Four bosons in a row of four wells, in one dimension

Four bosons (ħ = m = 1) move in the continuum on the whole line, in the potential v(x) = −6 exp(−(x + 3.75)²/0.5625) − 5 exp(−(x + 1.25)²/0.5625) − 5 exp(−(x − 1.25)²/0.5625) − 6 exp(−(x − 3.75)²/0.5625). They have the Gaussian repulsion w(r) = 2 exp(−4r²). E is the lowest level, and E′ the second level.

Bounds, including those on v, orbital energies and Onsager's cost, are rounded outwards (lower ones down, upper ones up). Gaps come from the printed numbers.

Cutting the line at ±7 with Neumann conditions can only lower E, and v ≥ −0.001 outside. With one, two, three or four particles out there, their repulsion dropped and the rest bounded as below, the energy is at least −11.359 − 0.001 = −11.360, −8.064 − 2 × 0.001 = −8.066, −4.032 − 3 × 0.001 = −4.035 or −4 × 0.001 = −0.004. So a lower bound for |x| < 7 holds on the whole line, up to −11.360.

Inside the cuts, orbitals 1 to 4 have energies of at least −4.032, −4.032, −3.282, −3.195. Dropping w gives E ≥ −4 × 4.032 = −16.128.

Onsager: w is positive definite, so the four particles with countercharges 0.9, 0.3, 0.3 and 0.9 at −3.75, −1.25, 1.25 and 3.75 have energy ≥ 0, self-terms included. In place of their repulsion, v gains 0.9w(|x + 3.75|) + 0.3w(|x + 1.25|) + 0.3w(|x − 1.25|) + 0.9w(|x − 3.75|), at a cost of ½(4 + 0.9² + 0.3² + 0.3² + 0.9²)w(0) + 0.63w(2.5) + 0.54w(5) + 0.81w(7.5) ≤ 5.801. The new levels inside the cuts give E ≥ −4 × 2.944 − 5.801 = −17.577, worse than dropping w.

A preliminary trial state gives E ≤ −14.57. Bazley's inequality w ≥ P[P(w + c)⁻¹P]⁻¹P − c holds for any projection P and shift c > 0. If P keeps the orbital products with energy under the cutoff −14.57 + 6c, all others stay at or above −14.57, and a finite matrix gives the bound. Projected singly, the pairs in the orbitals (1,1,1,1), even or odd under exchange, would trade means for harmonic means:
pair | number | ⟨w⟩ | 1/⟨1/(w + 0.2)⟩ − 0.2
(1,1) even | 6 | 0.538 | 0.113
First order is about −16.128 + 6 × 0.538 ≈ −12.900. The cutoff −13.37 keeps 30 states and gives −15.089. The best trial state's main configurations in the first eight orbitals have these uncertified weights.
orbitals | energy | in that matrix's lowest state | in the best trial state
(2,2,3,3) | −2 × 4.032 − 2 × 3.282 = −14.628 | 0.0002 | 0.2457
(1,1,3,3) | −2 × 4.032 − 2 × 3.282 = −14.628 | 0.0001 | 0.2350
(1,1,4,4) | −2 × 4.032 − 2 × 3.195 = −14.454 | 0.0001 | 0.1626
(2,2,4,4) | −2 × 4.032 − 2 × 3.195 = −14.454 | under 0.0001 | 0.1552
(1,1,1,3) | −3 × 4.032 − 3.282 = −15.378 | 0.0205 | 0.1004
(2,2,2,4) | −3 × 4.032 − 3.195 = −15.291 | 0.0104 | 0.0405
(1,2,2,3) | −4.032 − 2 × 4.032 − 3.282 = −15.378 | 0.0069 | 0.0335
all others | – | 0.9618 | 0.0271

Rayleigh–Ritz with walls at ±7 gives upper bounds, and gaps are relative to w's effect, 1.55.
c | cutoff | Neumann states | lower | upper | gap | time
0.2 | −13.37 | 30 | −15.09 | −14.56 | 34% | 30 ms
0.5 | −11.57 | 83 | −14.78 | −14.57 | 14% | 40 ms
1 | −8.57 | 284 | −14.611 | −14.574 | 2.4% | 80 ms
2 | −2.57 | 1584 | −14.5833 | −14.5771 | 0.40% | 1.3 s
At the fixed cutoff −8.57, c = 0.05 gives −15.081, c = 0.5 gives −14.655, c = 1 gives −14.611 and c = 1.1 gives only the omitted states' −8.57 − 6 × 1.1 = −15.17. Altogether −14.5833 ≤ E ≤ −14.5771.

The same method encloses the other states.
state | bound without w (inside the cuts) | main orbitals and weight | lower | upper | minus E
second level | −16.128 | (2,2,2,3), 72% | −14.430 | −14.353 | [0.1471, 0.2303]
third level | −16.128 | (1,1,1,3), 58% | −14.412 | −14.342 | [0.1651, 0.2413]

Other repulsions give:
w | E | E′ − E
0.2 exp(−4r²) | [−15.9150, −15.9122] | [0.1016, 0.1086]
0.5 exp(−4r²) | [−15.611, −15.596] | [0.231, 0.268]
exp(−4r²) | [−15.136, −15.088] | [0.174, 0.279]
3 exp(−4r²) | [−14.559, −14.548] | [0.428, 0.689]